One electron on the bare nuclei of ethylene glycol

The 10 nuclei of C₂H₆O₂ are fixed by this idealized Z-matrix, in bohr and degrees:
O1
C2 O1 2.7
C3 C2 2.9 O1 109
O4 C3 2.7 C2 109 O1 −60
H5 O1 1.85 C2 107 C3 180
H6 C2 2.05 O1 108 H5 60
H7 C2 2.05 O1 109 H5 −60
H8 C3 2.05 C2 111 O1 60
H9 C3 2.05 C2 111 O1 180
H10 O4 1.85 C3 105 C2 50
One nonrelativistic electron in ℝ³ has H = −½Δ − Σ Zᵢ/rᵢ in atomic units. We enclose the deepest levels of this ion, C₂H₆O₂³³⁺.

Bounds are rounded outwards (lower ones down, upper ones up). Percentages come from the printed numbers.

Near a nucleus Z, the other 9 attract by Φ + U₁ + U₂ + …, where the multipole Uₗ has the angular mean square (Mₗrˡ)²/(2l+1), so M₁ is the field. Its 1s level should be near e = −Z²/2 − Φ. Distances are shown rounded, but all sums use them unrounded.
O1: Φ = 6/2.7 + 6/4.56 + 8/5.31 + 1/1.85 + 1/3.86 + 1/3.89 + 1/5.07 + 1/6.35 + 1/4.36 ≈ 6.685, so e ≈ −38.685. The fields, 0.82 from C2, 0.29 from H5, 0.29 from C3, 0.28 from O4 and 5 more, combine to M₁ = 1.30; M₂ = 0.374 and M₃ = 0.162.
C2: Φ = 8/2.7 + 6/2.9 + 8/4.56 + 1/3.69 + 2×1/2.05 + 2×1/4.11 + 1/4.63 ≈ 8.736, so e ≈ −26.736. The fields, 1.1 from O1, 0.71 from C3, 0.38 from O4, 0.24 from H6 and 5 more, combine to M₁ = 1.17; M₂ = 0.284 and M₃ = 0.270.
C3: Φ = 8/4.56 + 6/2.9 + 8/2.7 + 1/6.15 + 1/4.09 + 1/4.08 + 2×1/2.05 + 1/3.65 ≈ 8.688, so e ≈ −26.688. The fields, 1.1 from O4, 0.71 from C2, 0.38 from O1, 0.24 from H8 and 5 more, combine to M₁ = 1.19; M₂ = 0.282 and M₃ = 0.271.
O4: Φ = 8/5.31 + 6/4.56 + 6/2.7 + 1/6.98 + 1/5.03 + 1/6.33 + 2×1/3.88 + 1/1.85 ≈ 6.599, so e ≈ −38.599. The fields, 0.82 from C3, 0.29 from H10, 0.29 from C2, 0.28 from O1 and 5 more, combine to M₁ = 1.46; M₂ = 0.332 and M₃ = 0.161.

Cutting space into disjoint balls and their exterior, with Neumann conditions, lowers every level. For a nucleus alone in a ball of radius d, the slopes of hydrogen's regular s and p solutions at Zd give floors, in units of Z²: O (d = 1) has its first two levels above −0.501×64 and −0.159×64; C (d = 0.9) has its first two levels above −0.504×36 and −0.183×36; H (d = 0.5) has no level under −3.056. In O1's ball the others attract by at most Σ Z/(distance − 1) ≈ 6/1.7 + 6/3.56 + 8/4.31 + 1/0.85 + 1/2.86 + 1/2.89 + 1/4.07 + 1/5.35 + 1/3.36, which rounds up to 9.7. The exterior's potential is harmonic, so it is lowest on some ball's surface. For each ball, here are that attraction, the floors under its first two levels, and the floor under the potential on its surface.
ball | others | first | second | surface
O1 | 9.7 | −41.8 | −19.9 | −17.7
C2 | 12.7 | −30.9 | −19.3 | −19.4
C3 | 12.6 | −30.8 | −19.2 | −19.3
O4 | 9.6 | −41.7 | −19.8 | −17.6
H10 (the worst H) | 12.4 | −15.5 | – | −14.4
So at most 4 levels lie under ρ = −19.9, set by O1's second level, and the ground energy is at least −41.8, against −578 for the united atom.

With that count, Temple's lower bound lies about σ²/(−19.9 − e) under the energy of a trial function with variance σ². A plain 1s has σ² ≈ M₁²/Z² + 9M₂²/2Z⁴ + 45M₃²/Z⁶. The factor 1 + Σ Uₗ(1/(lZ²) + r/((l+1)Z)), over l ≤ L, cancels those multipoles and gains about 9M₁²/4Z⁴ + 15M₂²/2Z⁶ + 525M₃²/8Z⁸.
O1: σ² ≈ 1.30²/64 + 0.374²/910 + 0.162²/5825 ≈ 0.027, and with every remainder bounded it is at most 0.027, costing 0.027/18.8 = 0.0014. Polarizing gains 0.00093 + 4.0×10⁻⁶ + 1.0×10⁻⁷, and leaves σ² ≤ 0.00021, 1.3×10⁻⁵, 7.5×10⁻⁶ for L = 1, 2, 3.
C2: σ² ≈ 1.17²/36 + 0.284²/288 + 0.270²/1037 ≈ 0.038, and with every remainder bounded it is at most 0.039, costing 0.039/6.84 = 0.0057. Polarizing gains 0.0024 + 1.3×10⁻⁵ + 2.8×10⁻⁶, and leaves σ² ≤ 0.00047, 0.00016, 6.4×10⁻⁵ for L = 1, 2, 3.
C3: σ² ≈ 1.19²/36 + 0.282²/288 + 0.271²/1037 ≈ 0.040, and with every remainder bounded it is at most 0.040, costing 0.040/6.79 = 0.0059. Polarizing gains 0.0025 + 1.3×10⁻⁵ + 2.9×10⁻⁶, and leaves σ² ≤ 0.00048, 0.00016, 6.6×10⁻⁵ for L = 1, 2, 3.
O4: σ² ≈ 1.46²/64 + 0.332²/910 + 0.161²/5825 ≈ 0.033, and with every remainder bounded it is at most 0.034, costing 0.034/18.7 = 0.0018. Polarizing gains 0.0012 + 3.2×10⁻⁶ + 1.0×10⁻⁷, and leaves σ² ≤ 0.00018, 1.7×10⁻⁵, 1.2×10⁻⁵ for L = 1, 2, 3.

Lehmann's method treats the 4 functions together: if (H−λ)(H−ρ) is negative on the span of m of them, m levels lie between λ and ρ. Terms between sites are bounded by Cauchy–Schwarz. This and Ritz's upper bounds take 0.4 s of interval arithmetic. The table has each level's enclosure without polarization, its widths before rounding as L grows, and the best enclosure.
level | near | L=0 | widths at L=1, 2, 3 | best | width/Φ
1 | O1 | [−38.6864, −38.6849] | 1×10⁻⁵, 6×10⁻⁷, 4×10⁻⁷ | [−38.6858422, −38.6858417] | 7×10⁻⁶%
2 | O4 | [−38.6013, −38.5994] | 9×10⁻⁶, 8×10⁻⁷, 5×10⁻⁷ | [−38.6006287, −38.6006281] | 9×10⁻⁶%
3 | C2 | [−26.7413, −26.7355] | 7×10⁻⁵, 3×10⁻⁵, 1×10⁻⁵ | [−26.73797, −26.73794] | 0.0003%
4 | C3 | [−26.6936, −26.6876] | 7×10⁻⁵, 3×10⁻⁵, 1×10⁻⁵ | [−26.69014, −26.69011] | 0.0003%

The O levels spread over at least 0.0852, from O1 up to O4. The C levels spread over at least 0.0478, from C2 up to C3. To more digits C3's e is in [−26.6876510, −26.6876509], so level 4 lies between 0.00245 and 0.00249 below it. The balls' −41.8 was 8.0% too low.